A four-state model of the C4–C5 π bond order in selenophene, bounded by hand

Selenophene, C₄H₄Se, is the planar ring Se–CH–CH–CH–CH, numbered 1 to 5 in that order. The ring atoms lie on a circle in the yz plane, with z pointing from its centre to Se1 and numbers increasing from +z towards +y, and outside bonds are radial. Its bonds, and their symmetric copies, are Se1–C2 = 1.86, C2–C3 = 1.38, C3–C4 = 1.43 and C–H = 1.09 Å. Take the Coulomb Hamiltonian Ĥ of 6 π electrons (56 more are frozen) in 5 orbitals: π₁² π₂² π₃² of Hartree–Fock (RHF) in cc-pVDZ, and the 2 virtual π combinations closest to the STO-3G space. A is the C4–C5 π bond order, ½(u†v + v†u) summed over spin, for their atomic p_x orbitals u and v, averaged over its C₂v images. Atomic orbitals are the valence STO-3G functions, projected on the active orbitals and Löwdin-orthogonalized.

Keep only the RHF determinant Φ and the normalized parts π₂² → π₄² of ĤΦ, π₃ → π₄ of AΦ and π₁ π₂ → π₄ π₅ of ĤΦ. In that order, rounding defines a finite model. With rows separated by semicolons, the energy above Φ's, in 0.01 Eh, is
H = [0, 8, 0, 9; 8, 58, 0, −15; 0, 0, 34, 5; 9, −15, 5, 103],
and A = 0.8411 + 0.01B, with
B = [0, 0, 16, 0; 0, −84, 0, 0; 16, 0, −21, 0; 0, 0, 0, −83].
Enclose ⟨B⟩ in the lowest eigenvector ψ of H, whose eigenvalue is E₀. Bounds are rounded outwards.

The bounds on s² and 2sΔ, and the second proof's energy U, are rounded up before they are used. Widths and the percentage come from the printed numbers.

Without its first row and column, H has Gershgorin discs that start at 58 − 15 = 43, 34 − 5 = 29 and 103 − 15 − 5 = 83. By interlacing, its second eigenvalue is at least β = 29. The discs of B give −84 ≤ B ≤ 16. A trial vector with mean energy U and variance σ² is within an angle of ψ whose sine s obeys s² ≤ σ²/(σ² + (β − U)²). If B has mean b and variance Δ² in it, splitting ψ along and across it gives b − 2sΔ − s²(b + 84) ≤ ⟨B⟩ ≤ b + 2sΔ + s²(16 − b).

Φ itself has U = b = 0, σ² = 8² + 9² = 145 and Δ² = 16² = 256. So s² ≤ 145/(145 + 29²) ≈ 0.148, 2sΔ ≤ 12.4, and ⟨B⟩ lies in [−25, 15].

First-order perturbation theory gives (1, −8/58, 0/34, −9/103), and 20 times that rounds to v = (20, −3, 0, −2). Then v·v = 413, Hv = (−42, 16, −10, 19) and Bv = (0, 252, 320, 166), so U = −926/413 ≈ −2.242131, σ² = 2481/413 − U² ≈ 0.98011, b = −1088/413 ≈ −2.634 and Δ² = 193460/413 − b² ≈ 461.5. So s² ≤ 0.98011/(0.98011 + 31.242²) ≈ 0.00101, 2sΔ ≤ 1.37, and ⟨B⟩ lies in [−4.1, −1.2].

Correcting each entry but the first by its residual over H_ii − U gives (20, −3 − 9.3/60.2, 10/36.2, −2 − 14.5/105.2), and 5 times that rounds to v = (100, −16, 1, −11). Then v·v = 10378, Hv = (−227, 37, −21, 12) and Bv = (16, 1344, 1579, 913), so U = −23445/10378 ≈ −2.2591058, σ² = 53483/10378 − U² ≈ 0.049939, b = −28368/10378 ≈ −2.733 and Δ² = 5133402/10378 − b² ≈ 487.2. So s² ≤ 0.049939/(0.049939 + 31.259²) ≈ 5.12×10⁻⁵, 2sΔ ≤ 0.316, and ⟨B⟩ lies in [−3.06, −2.41].

A second proof needs no gap. If H + λB − L is positive, its mean in ψ gives λ⟨B⟩ ≥ L − E₀ ≥ L − U, with U = −2.2591 from the last v. Each L is just under the lowest eigenvalue of H + λB, found numerically, at the best of 12 round λ of each sign. For λ = 0.01 and L = −2.2869 that matrix is [2.2869, 8, 0.16, 9; 8, 59.4469, 0, −15; 0.16, 0, 36.0769, 5; 9, −15, 5, 104.4569]. Eliminating from the last row up, exactly but shown rounded, leaves [1.51146, 9.2924, −0.2708; 9.2924, 57.2929, 0.718; −0.2708, 0.718, 35.83757], then [1.50941, 9.29782; 9.29782, 57.27852], and finally 1.50941 − 9.29782²/57.27852 ≈ 0.0001. All pivots are positive, so ⟨B⟩ ≥ (−2.2869 + 2.2591)/0.01 = −2.78.

For λ = −0.01 and L = −2.2356 that matrix is [2.2356, 8, −0.16, 9; 8, 61.0756, 0, −15; −0.16, 0, 36.4456, 5; 9, −15, 5, 106.0656]. Eliminating from the last row up, exactly but shown rounded, leaves [1.47192, 9.2728, −0.58427; 9.2728, 58.95427, 0.70711; −0.58427, 0.70711, 36.2099], then [1.46249, 9.28421; 9.28421, 58.94046], and finally 1.46249 − 9.28421²/58.94046 ≈ 6×10⁻⁵. All pivots are positive, so ⟨B⟩ ≤ (−2.2356 + 2.2591)/(−0.01) = −2.35.

The second proof's interval is 1.5 times narrower than the first proof's best. Together they put ⟨B⟩ in [−2.78, −2.41], and this model's ⟨A⟩ in [0.8133, 0.817]. Diagonalization (uncertified) gives E₀ = −2.2601, a second eigenvalue of 33.6 against β = 29, and ⟨B⟩ = −2.561, of whose size the width is 14%. With all ¹A₁ states of these orbitals, ⟨A⟩ would be 0.793; the bounds cover neither the truncation nor the rounding.